Model of an ion on its first red and second blue sidebands: bounds on ⟨a†a⟩

A doublet (σz = ±1, σ₊ = σ₋† = |↑⟩⟨↓|) couples to an untruncated oscillator a. In units of a's quantum,
H = a†a + 1.5σz + 0.2(aσ₊ + a†σ₋) + 0.2(a†²σ₊ + a²σ₋).
Enclose ⟨a†a⟩ in the lowest of the states that H connects to |0,↓⟩ (no quanta).

Bounds are rounded outwards (lower ones down, upper ones up), and pivots are rounded down. Widths come from the printed numbers.

aσ₊ annihilates |0,↓⟩, and a†²σ₊ and a†σ₋ alternately generate |0,↓⟩, |2,↑⟩, |3,↓⟩, |5,↑⟩, |6,↓⟩, …. In this chain d(n) = ⟨n|H|n⟩ and β(n) = ⟨n−1|H|n⟩², counting sites from 0.
|3j,↓⟩: d(2j) = 3j − 1.5, β(2j) = 0.04(3j).
|3j+2,↑⟩: d(2j+1) = (3j+2) + 1.5 = 3j + 3.5, β(2j+1) = 0.04(3j+2)(3j+1).
Thus d = −1.5, 3.5, 1.5, 6.5, 4.5, 9.5, 7.5, 12.5, … and β = 0, 0.08, 0.12, 0.8, 0.24, 2.24, 0.36, 4.4, ….

The lowest state is a trial state for H + εa†a, whose lowest level therefore obeys E(ε) ≤ E(0) + ε⟨a†a⟩. So E(0) is needed from above, and E(±ε) from below. The state ψ = (100, −6, 1) has Σψ² = 10037 and Σdψ² = −15000 + 126 + 1.5 = −14872.5, and the links subtract 2(600√0.08 + 6√0.12) ≥ 343.5, so ⟨H⟩ ≤ (−14872.5 − 343.5)/10037 ≤ −1.5159. Its own value of a†a, (72 + 3)/10037 ≈ 0.00747, is no bound.

For ε = 0.05, d(2j) = 3.15j − 1.5 and d(2j+1) = 3.15j + 3.6. For any weight q > 0, a link can lower the energy by at most qψ(n)² + (β/q)ψ(n−1)², by a completed square. So H ≥ diag R, with R(n) = d(n) − q(n) − β(n+1)/q(n+1) and q(0) = 0. The weights q(2j) = 0.8(3j) and q(2j+1) = 0.8(3j+2) give
R(2j) = 3.15j − 1.5 − 0.8(3j) − 0.05(3j+1) = 0.6j − 1.55,
R(2j+1) = 3.15j + 3.6 − 0.8(3j+2) − 0.05 = 0.75j + 1.95.
Beyond site 3, R(n) ≥ R(4) = −0.35 ≥ x = −1.5159, so there the pivots of H − x, eliminated inwards by p(n) = d(n) − x − β(n+1)/p(n+1), are at least q(n). From q(4) = 4.8, rounding down:
p(3): 8.2659 − 0.24/4.8 → 8.2159
p(2): 3.1659 − 0.8/8.2159 → 3.0685
p(1): 5.1159 − 0.12/3.0685 → 5.0767
p(0): 0.0159 − 0.08/5.0767 → 0.0001
All are positive, so E(0.05) ≥ −1.5159.

For ε = −0.05, d(2j) = 2.85j − 1.5 and d(2j+1) = 2.85j + 3.4. The same q gives R(2j) = 0.3j − 1.55 and R(2j+1) = 0.45j + 1.75. Beyond site 3, R(n) ≥ R(4) = −0.95 ≥ x = −1.5166, and from q(4) = 4.8:
p(3): 7.7666 − 0.24/4.8 → 7.7166
p(2): 2.8666 − 0.8/7.7166 → 2.7629
p(1): 4.9166 − 0.12/2.7629 → 4.8731
p(0): 0.0166 − 0.08/4.8731 → 0.0001
So E(−0.05) ≥ −1.5166.

Hence ⟨a†a⟩ ≥ (−1.5159 + 1.5159)/0.05 = 0 (which is trivial) and ⟨a†a⟩ ≤ (−1.5159 + 1.5166)/0.05 = 0.014. With more digits in the energies, and ⟨a†a⟩ ≈ 0.00658 as the scale:
last site kept | ε | lower | upper | width/⟨a†a⟩
1 | ±0.1 | 0.0046 | 0.0084 | 0.58
1 | ±0.01 | −0.010 | 0.023 | 5.0
1 | ±0.001 | −0.16 | 0.17 | 50
3 | ±0.1 | 0.00631 | 0.00689 | 0.088
3 | ±0.01 | 0.006551 | 0.006615 | 0.0097
3 | ±0.001 | 0.006551 | 0.006615 | 0.0097
5 | ±0.1 | 0.00631 | 0.00689 | 0.088
5 | ±0.01 | 0.006554 | 0.006612 | 0.0088
5 | ±0.001 | 0.0065799 | 0.0065858 | 9.0e-4

The curvature −E″(0) ≈ 0.0057 adds about 0.0057|ε| to the width at small ε, while errors in the energies are divided by |ε|. From the row with last site 5 and ε = ±0.001, 0.0065799 ≤ ⟨a†a⟩ ≤ 0.0065858.